An acceptor in a spherical valence band

The Luttinger parameters are γ₁ = 1 and γ₂ = γ₃ = 0.1. With spin-3/2 matrices J, in effective atomic units, H = 0.625p² − 0.1(p·J)² − 1/r. Enclose E, the lowest level with total angular momentum F = 5/2 and even parity, in the 3D continuum.

Bounds are rounded outwards (lower ones down, upper ones up), and each ε up to which W ≥ 0 is proved is rounded down. Gaps and percentages come from the printed numbers.

The bands' inverse masses are 0.8 and 1.2. The kinetic energy is ½p·Gp for a 12×12 matrix G, whose symmetric choice has eigenvalues 0.6 (×4), 1.1 (×6) and 1.5 (×2). The momenta commute, so 0.2iε_abc J_c can be added to G_ab for free, which makes them 0.8 (×10) and 2 (×2).

The kinetic energy is at least 0.4p², and the sector's lowest Coulomb level has n = 3, so E ≥ −1/(2·0.8·3²) ≥ −0.06945. From above, the trial function r² e^(−λr) with nℓ = 3d has ⟨H⟩ = (3/7)λ² − (1/3)λ, and λ = 0.39 gives E ≤ −0.06481.

To prove E ≥ ε, show that H − ε has no negative eigenvalue. For a share t of the kinetic energy, write H − ε = [t(p² + λ²)/2 − 1/r] + W. The bracket is diagonal in the Sturmians, which are Coulomb functions with the common exponent λ and ⟨1/r⟩ = 1. Its entries are tλn − 1, with n = radial nodes + ℓ + 1, so only the first few are negative. W is a sum of squares ‖Xψ‖². Projecting each Xψ on a few Sturmians can only lower it, and leaves a finite matrix (Bazley–Fox).

Take t = 0.79, λ = 0.42 and ε = −0.06968, so that W = ½p·(G − 0.79)p + 0.000002. Drop the last term, which is positive. Let c₁ to c₈ be ψ's coefficients on (nℓ) = 3d, 4d, 5d, 5g, 6d, 6g, 7d, 7g. The bracket is nonnegative on all others, and on these it gives
  −0.0046c₁² + 0.3272c₂² + 0.659c₃² + 0.659c₄² + 0.9908c₅² + 0.9908c₆² + 1.3226c₇² + 1.3226c₈².
Projected on n ≤ 6, the term in p·(G − t)p adds
  0.04197(c₁ + 0.3857c₂ − 0.06033c₃ + 2.675c₄ − 0.1182c₅ + 1.015c₆ − 0.05911c₇ + 0.3967c₈)²
  + 0.04662(c₂ + 0.4094c₃ − 0.1422c₄ − 0.3065c₅ + 2.632c₆ − 0.1533c₇ + 1.029c₈)²
  + 0.04320(c₃ − (20√6/141)c₄ + 0.05082c₅ − 0.02735c₆ − 0.3744c₇ + 2.513c₈)²
  + 0.06363(c₄ + 0.2897c₆ − 0.01133c₈)²
  + 0.005266(c₅ − (8√10/47)c₆ + (2/3)c₇ − (8√55/47)c₈)²
  + 0.06460(c₆ + (√22/11)c₈)²
  + 0.002100(c₇)²
  + 0.05246(c₈)².
The sum has the diagonal 0.0374, 0.380, 0.710, 1.03, 1.00, 1.43, 1.33, 1.72. Eliminating c₈ down to c₁ gives the pivots 1.72, 1.33, 1.41, 1.00, 1.02, 0.699, 0.365, 0.024. With no negative pivots, E ≥ −0.06968.

Now every square is projected on n ≤ N + 1. The upper bound is Rayleigh–Ritz's on n ≤ N, with its own λ, and both are checked in interval arithmetic.
N | functions | λ | t | lower | upper | gap/binding | seconds, given λ
3 | 1 | 0.4 | 0.798 | −0.06675 | −0.0647 | 0.031 | 0.1
4 | 2 | 0.4 | 0.798 | −0.06653 | −0.0648 | 0.026 | 0.1
5 | 4 | 0.4 | 0.798 | −0.066469 | −0.066425 | 6.6e-4 | 0.2
7 | 8 | 0.6 | 0.36 | −0.0664495 | −0.06644481 | 7.1e-5 | 0.2
9 | 12 | 0.6 | 0.36 | −0.06644667 | −0.06644554 | 1.7e-5 | 0.2
12 | 18 | 0.8 | 0.2 | −0.06644594 | −0.066445768 | 2.6e-6 | 0.2
16 | 26 | 0.8 | 0.2 | −0.0664457860 | −0.0664457787 | 1.1e-7 | 0.2
The binding energy obeys 0.0664457787 ≤ −E ≤ 0.0664457860, and relative gaps use its lower end. The earlier lower bounds fall short of the best upper one by 4.5% (heaviest mass) and 4.9% (the worked projection).

At N = 9 and λ = 0.6, a small t leaves more Sturmians with tλn < 1, and a large t makes W ≥ 0 fail sooner:
t | 1/(tλ) | W ≥ 0 is proved up to ε = | lower
0.04 | 41.7 | −0.00720 | none found
0.09 | 18.5 | −0.01620 | none found
0.2 | 8.33 | −0.03600 | −0.0664474
0.36 | 4.63 | −0.06480 | −0.06644667
0.57 | 2.92 | −0.10260 | −0.1027

The best Ritz function's moments (uncertified), with the first trial's in brackets, are ⟨1/r⟩ ≈ 0.133 (0.130), ⟨r⟩ ≈ 8.79 (8.97) and ⟨p²⟩ ≈ 0.162 (0.152). The weights of ℓ = 2 and 4 are 0.9826 and 0.0174.

Other levels, bounded the same way:
sector | level | lower | upper | level − E ≥ | ≤
F = 3/2, even | 1 | −0.518721 | −0.518710 | −0.452276 | −0.452264
F = 3/2, odd | 1 | −0.151201 | −0.151198 | −0.084756 | −0.084752
F = 5/2, odd | 1 | −0.125687 | −0.125683 | −0.059242 | −0.059237

Varying a factor on γ₂ and γ₃:
factor | binding at least | at most
0.3 | 0.058178 | 0.058182
0.6 | 0.061318 | 0.061322
0.9 | 0.065051 | 0.065056
1 | 0.066445 | 0.066446